A wire network of five cells at flux 2/5 per square

1 1 1 2
3 3 1 4
3 3 3 5

Equal digits mark the unit squares of one cell, and thin wires follow the cells' outlines. With f = 2/5 flux quanta per square, bound the lowest eigenvalue λ of (−i d/ds − a)², where a is the vector potential along a wire and junctions are Kirchhoff. In a superconductor, λ sets the Little–Parks shift of Tc.

Bounds are rounded outwards (lower ones down, upper ones up). Percentages come from the printed bounds.

From the picture's lower left corner, the junctions are at A(3, 3), B(0, 2), C(3, 2), D(4, 2), E(3, 1), F(4, 1), G(3, 0). A ring of length P whose flux is δ from an integer costs at least (2πδ/P)². Share out each wire's kinetic energy among rings:

cells enclosed | wires | P | flux | level | share | share×level ≥
2 | AC AD CD | 4 | 2/5 | π²/25 | 1/2 | 0.1973
1, 3 | AB AC BG CE EG | 12 | 18/5 | π²/225 | 1/2 | 0.0219
3, 5 | BE BG EF FG | 12 | 12/5 | π²/225 | 1/2 | 0.0219
4, 5 | CD CE DF EG FG | 6 | 4/5 | π²/225 | 1/2 | 0.0219
1, 2, 4 | AB AD BE DF EF | 12 | 12/5 | π²/225 | 1/2 | 0.0219

No wire's shares may exceed 1 in all, and each wire collects share×level from every ring through it. The phase θ is for later.

wire | cells beside it | ℓ | θ = 2πf∫x dy | share used | cost per probability
AB | 1 | 4 | 0 | 1 | 0.0219 + 0.0219 = 0.0438
AC | 1, 2 | 1 | −12π/5 | 1 | 0.1973 + 0.0219 = 0.2192
AD | 2 | 2 | −16π/5 | 1 | 0.1973 + 0.0219 = 0.2192
BE | 1, 3 | 4 | −8π/5 | 1 | 0.0219 + 0.0219 = 0.0438
BG | 3 | 5 | 0 | 1 | 0.0219 + 0.0219 = 0.0438
CD | 2, 4 | 1 | 0 | 1 | 0.1973 + 0.0219 = 0.2192
CE | 1, 4 | 1 | −12π/5 | 1 | 0.0219 + 0.0219 = 0.0438
DF | 4 | 1 | −16π/5 | 1 | 0.0219 + 0.0219 = 0.0438
EF | 4, 5 | 1 | 0 | 1 | 0.0219 + 0.0219 = 0.0438
EG | 3, 5 | 1 | −12π/5 | 1 | 0.0219 + 0.0219 = 0.0438
FG | 5 | 2 | −16π/5 | 1 | 0.0219 + 0.0219 = 0.0438

The cheapest wire bounds the whole, so λ ≥ 0.0438, set by AB, BE, BG, CE, DF, EF, EG and FG. From above, London's trial state has constant modulus. If its phase winds (2, 0, 2, 1, 0) times around the cells, its loop currents 2πj obey Kirchhoff's equations, with lengths as resistances and winding − flux as the source:

10j₁ − j₂ − 4j₃ − j₄ = 2 − 8/5
−j₁ + 4j₂ − j₄ = −2/5
−4j₁ + 10j₃ − j₅ = 2 − 2
−j₁ − j₂ + 4j₄ − j₅ = 1 − 2/5
−j₃ − j₄ + 4j₅ = −2/5

Thus j ≈ (0.0544, −0.0527, 0.0155, 0.1348, −0.0624), and Σj×(right side) ≈ 0.1487. Times 4π², over the total length 23, this gives λ ≤ 0.2553. The windings (1, 0, 2, 1, 0) give the next-lowest value, 0.2947.

Solving on each wire gives an exact count. The levels below k² number Σ⌊kℓ/π⌋ plus the negative pivots of the Hermitian matrix with diagonal Σ cot kℓ and off-diagonals −Σexp(iθ)/sin kℓ.

Here every kℓ is below π, so only the pivots count.

k | pivots, A to G | count
0.294 | 5.22, 0.710, 6.90, 6.47, 7.32, 5.19, 0.0064 | 0
0.2941 | 5.22, 0.708, 6.90, 6.47, 7.32, 5.19, −0.0046 | 1

The count gives 0.086436 ≤ λ ≤ 0.086495. The rings reach 51% of that upper bound, and London's exceeds it by 195%.

The three methods at this and other fields:

flux f | rings' bound, best shares | λ | London's bound | windings
1/12 | 0.0330 | 0.0591 to 0.0592 | 0.0740 | (0, 0, 1, 0, 0)
1/6 | 0.0247 | 0.0577 to 0.0578 | 0.0704 | (1, 0, 1, 0, 0)
1/4 | 0.0573 | 0.0829 to 0.0830 | 0.169 | (1, 0, 1, 0, 0)
1/3 | 0.0331 | 0.0895 to 0.0896 | 0.236 | (1, 0, 2, 1, 0)
2/5 | 0.0438 | 0.086436 to 0.086495 | 0.256 | (2, 0, 2, 1, 0)
5/12 | 0.0475 | 0.0845 to 0.0846 | 0.243 | (2, 0, 2, 1, 0)
1/2 | 0.0685 | 0.0972 to 0.0973 | 0.277 | (2, 0, 3, 1, 0)